The Neumann gap of an octomino

A B · ·
· C D ·
E F G H

With ∂ψ/∂n = 0 on the boundary of these 8 unit squares, the continuum −∇² has λ₁ = 0. Bound λ₂. Does the Payne–Weinberger bound for convex regions survive?

Bounds are rounded outwards (lower ones down, upper ones up). Widths come from the printed bounds.

Let m be the mean of ψ on a square. Over adjacent pairs, Σ(m − m′)² ≤ ∫|∇ψ|², and the variance within the squares is at most ∫|∇ψ|²/π². Adding the variances between and within them gives 1/λ₂ ≤ 1/a + 1/π², where a is the gap of the squares' graph Laplacian.

Dropping FG leaves a tree. Join every pair of squares by its path. By Cauchy–Schwarz, 8/a is at most the largest total length of the paths through one link.

link | smaller side | sizes | each side's summed distances to it | total length
CD | DGH | 3, 5 | 3, 6 | 3×5 + 5×3 + 3×6 = 48
DG | GH | 2, 6 | 1, 11 | 2×6 + 6×1 + 2×11 = 40
BC | AB | 2, 6 | 1, 9 | 2×6 + 6×1 + 2×9 = 36
CF | EF | 2, 6 | 1, 9 | 2×6 + 6×1 + 2×9 = 36
GH | H | 1, 7 | 0, 17 | 7 + 17 = 24
AB | A | 1, 7 | 0, 15 | 7 + 15 = 22
EF | E | 1, 7 | 0, 15 | 7 + 15 = 22

So a ≥ 1/6 and λ₂ ≥ 0.163. The full Laplacian has the diagonal (1, 2, 3, 2, 1, 3, 3, 1). With 0.343 taken off it, the pivots are 0.657, 0.135, −4.75, 1.87, 0.657, 1.32, 1.53, 0.0015. Only C's is negative, so a > 0.343 and λ₂ ≥ 0.331. From above, try a bilinear ψ with these corner values:

 22  19  16   ·   ·
 23  14   5  −4   ·
 −8  −4  −4  −9 −14
 −7  −7  −8 −12 −14

Summed from A to H, ∫|∇ψ|² = (276 + 636 + 1296 + 604 + 46 + 76 + 196 + 96)/6 = 1613/3, ∫ψ² = (13818 + 6870 + 900 + 622 + 1540 + 1228 + 2548 + 5448)/36 = 16487/18 and ∫ψ = 0. Without its mean, ψ gives λ₂ ≤ 0.588. On triangles of diameter h, Crouzeix–Raviart elements with Liu's correction, and conforming linear ones, give these lower and upper bounds:

h | edges | lower | upper | width/upper | time
1 | 56 | 0.408 | 0.592 | 31% | 5 ms
1/2 | 208 | 0.450 | 0.520 | 13% | 10 ms
1/4 | 800 | 0.468 | 0.495 | 5.5% | 20 ms
1/8 | 3136 | 0.475 | 0.487 | 2.5% | 90 ms (also bounding λ₃ to λ₆)

The farthest corners are 4 apart across and 3 in height. For a convex region, Payne and Weinberger would give λ₂ ≥ π²/25 ≥ 0.394. Here it happens to hold, since λ₂ ≥ 0.475.